Order of two Bloch levels at M in a hexagonal lattice with space group P6̄2c

A particle in the infinite continuum has H = −∇² + V, with

V = −0.3 C₁ + 0.2 C₂
C₁ = [sin x − sin y − sin(x − y)] sin z
C₂ = sin(2x − y) − sin(x − 2y) − sin(x + y)

The coordinates are the phases bᵢ·r of the cell's reciprocal basis, so ∇² = ∂x² + ∂x∂y + ∂y² + 0.5∂z², with energies in units of ħ²b₁²/2m. Reciprocal vectors G = (h, j, l) have integer entries, and |G|² = h² + hj + j² + 0.5l².

At Bloch vector k = (1/2, 0, 0), sector A is even under (x, y, z) → (x, y, −z + π), and odd under (−x, −x + y, z + π). Sector B is even under (−x, −x + y, z + π) and (x, y, −z + π). Bound their lowest levels, E_A and E_B, and Δ = E_B − E_A.

Bounds are rounded outwards (lower ones down, upper ones up), and each term in a sum's upper bound is rounded up. Percentages, and bounds on Δ for this V, come from the printed numbers.

Term by term V ≥ −(0.3×3 + 0.2×3) = −1.5, and subdividing the cell proves V ≥ v = −0.78.

Sector A has symmetrized waves of kinetic energy 0.25, 0.75, 1.25, …, of which eight are needed.

function | kinetic energy t | mean square
f₁ = sin(x/2) | 0.25 | 1/2
f₂ = cos(x/2) sin z | 0.75 | 1/4
f₃ = cos(x/2 − y) sin z | 1.25 | 1/4
f₄ = cos(3x/2 − y) − cos(x/2 + y) | 1.75 | 1
f₅ = cos(3x/2 − y) sin z + cos(x/2 + y) sin z | 2.25 | 1/2
f₆ = cos(3x/2) sin z | 2.75 | 1/4
f₇ = cos(3x/2 − 2y) − cos(x/2 − 2y) | 3.25 | 1
f₈ = cos(5x/2 − y) − cos(3x/2 + y) | 4.75 | 1

C₁f₁ = (1/2) f₂ − f₃ + (1/2) f₅ − (1/2) f₆
C₂f₁ = (1/2) f₄ + (1/2) f₇ − (1/2) f₈
Vf₁ = −0.15 f₂ + 0.3 f₃ + 0.1 f₄ − 0.15 f₅ + 0.15 f₆ + 0.1 f₇ − 0.1 f₈

So f₁ has energy θ = 0.25, and squared couplings (after normalization) w₂ = 0.15²/2 = 0.01125, w₃ = 0.3²/2 = 0.045, w₄ = 0.1²×2 = 0.02, w₅ = 0.15² = 0.0225, w₆ = 0.15²/2 = 0.01125, w₇ = 0.1²×2 = 0.02 and w₈ = 0.1²×2 = 0.02. W = V − v is nonnegative with mean 0.78 in f₁, so Cauchy–Schwarz gives W ≥ |Wf₁⟩⟨Wf₁|/⟨f₁, Wf₁⟩ (Aronszajn). This rank-one term lifts the lowest level of −∇² + v from −0.53 to at least E, for any E between that and the next level, −0.03, at which Σ w/(t + v − E) ≤ 0.78²/(E + 0.53) − 0.78. At E = −0.06 the left side is 0.01125/0.03 + 0.045/0.53 + 0.02/1.03 + 0.0225/1.53 + 0.01125/2.03 + 0.02/2.53 + 0.02/4.03 ≤ 0.375 + 0.085 + 0.020 + 0.015 + 0.006 + 0.008 + 0.005 = 0.514 and the right is at least 0.514, so E_A ≥ −0.06. V averages 0 in f₃, so f₁ + u f₃ has energy (0.25 + 0.3 u + 0.625 u²)/(1 + 0.5 u²), and u = −0.29 gives E_A ≤ 0.21.

Sector B starts at t = 0.25, 0.75, 0.75, …, of which seven are needed.

function | t | mean square
g₁ = cos(x/2) | 0.25 | 1/2
g₂ = sin(x/2) sin z | 0.75 | 1/4
g₃ = sin(3x/2 − y) − sin(x/2 + y) | 1.75 | 1
g₄ = sin(3x/2 − y) sin z + sin(x/2 + y) sin z | 2.25 | 1/2
g₅ = sin(3x/2) sin z | 2.75 | 1/4
g₆ = sin(3x/2 − 2y) + sin(x/2 − 2y) | 3.25 | 1
g₇ = sin(5x/2 − y) − sin(3x/2 + y) | 4.75 | 1

C₁g₁ = (1/2) g₂ − (1/2) g₄ + (1/2) g₅
C₂g₁ = (1/2) g₃ − (1/2) g₆ + (1/2) g₇
Vg₁ = −0.15 g₂ + 0.1 g₃ + 0.15 g₄ − 0.15 g₅ − 0.1 g₆ + 0.1 g₇

Here θ = 0.25, and w₂ = 0.15²/2 = 0.01125, w₃ = 0.1²×2 = 0.02, w₄ = 0.15² = 0.0225, w₅ = 0.15²/2 = 0.01125, w₆ = 0.1²×2 = 0.02 and w₇ = 0.1²×2 = 0.02. Now W has mean 0.78, and E = −0.06 lies between −0.53 and −0.03. The sum is 0.01125/0.03 + 0.02/1.03 + 0.0225/1.53 + 0.01125/2.03 + 0.02/2.53 + 0.02/4.03 ≤ 0.375 + 0.020 + 0.015 + 0.006 + 0.008 + 0.005 = 0.429, against 0.78²/0.47 − 0.78 ≥ 0.514, so E_B ≥ −0.06. V averages 0 in g₂, so g₁ + u g₂ has energy (0.25 − 0.15 u + 0.375 u²)/(1 + 0.5 u²), and u = 0.29 gives E_B ≤ 0.23.

So far −0.27 ≤ Δ ≤ 0.29, which leaves the order open. Now let P project on a sector's n functions of least kinetic energy, listed above or not. Ritz's upper bound ignores the rest. Schur's lower bound keeps the couplings to them, but lowers V to −0.78 among them. Aronszajn's lowers W = V + 0.78 ≥ 0 to WP(PWP)⁻¹PW, and also bounds the second level, which Temple's inequality needs.

sector | n | Ritz (upper) | Schur | Aronszajn | Temple | (upper − best lower)/splitting | time
A | 1 | 0.25 | −0.09 | −0.06 | no bound | 887% | 4 ms
A | 4 | 0.188 | 0.123 | 0.130 | −0.021 | 166% | 4 ms
A | 10 | 0.163 | 0.142 | 0.143 | 0.062 | 57% | 5 ms
A | 29 | 0.14771 | 0.14725 | 0.14726 | 0.14298 | 1.3% | 8 ms
A | 64 | 0.147326 | 0.147306 | 0.147306 | 0.146975 | 0.057% | 16 ms
A | 141 | 0.14730791 | 0.14730787 | 0.14730787 | 0.14730688 | 0.00011% | 49 ms
B | 1 | 0.25 | −0.08 | −0.06 | no bound | 887% | 4 ms
B | 4 | 0.225 | 0.157 | 0.163 | −0.165 | 177% | 5 ms
B | 10 | 0.198 | 0.177 | 0.178 | 0.016 | 57% | 6 ms
B | 23 | 0.18291 | 0.18217 | 0.18218 | 0.17143 | 2.1% | 6 ms
B | 54 | 0.182312 | 0.182267 | 0.182267 | 0.181005 | 0.13% | 14 ms
B | 126 | 0.18227076 | 0.18227069 | 0.18227069 | 0.18226757 | 0.00020% | 43 ms

Hence 0.03496278 ≤ Δ ≤ 0.03496289, and A is lower. Among all the levels at this k (uncertified), E_A is band 1 and E_B is band 2.

First-order perturbation theory gives Δ = 0, missing the splitting. Second order gives 0.25 − 0.01125/0.5 − 0.045/1 − 0.02/1.5 − 0.0225/2 − 0.01125/2.5 − 0.02/3 − 0.02/4.5 ≈ 0.1423 for A, which is provably too low, by about 14% of |Δ|. For B it gives 0.25 − 0.01125/0.5 − 0.02/1.5 − 0.0225/2 − 0.01125/2.5 − 0.02/3 − 0.02/4.5 ≈ 0.1873, which is provably too high, by about 14% of |Δ|.

With λV in place of V, the two unrounded second-order sums predict Δ ≈ 0.045 λ².

λ | predicted | certified Δ
−1 | 0.0450 | [0.0349, 0.0350]
0.25 | 0.00281 | [0.00277, 0.00278]
0.5 | 0.0113 | [0.0105, 0.0106]
1 | 0.0450 | [0.0349, 0.0350]
2 | 0.180 | [0.0612, 0.0613]
4 | 0.720 | [0.0331, 0.0332]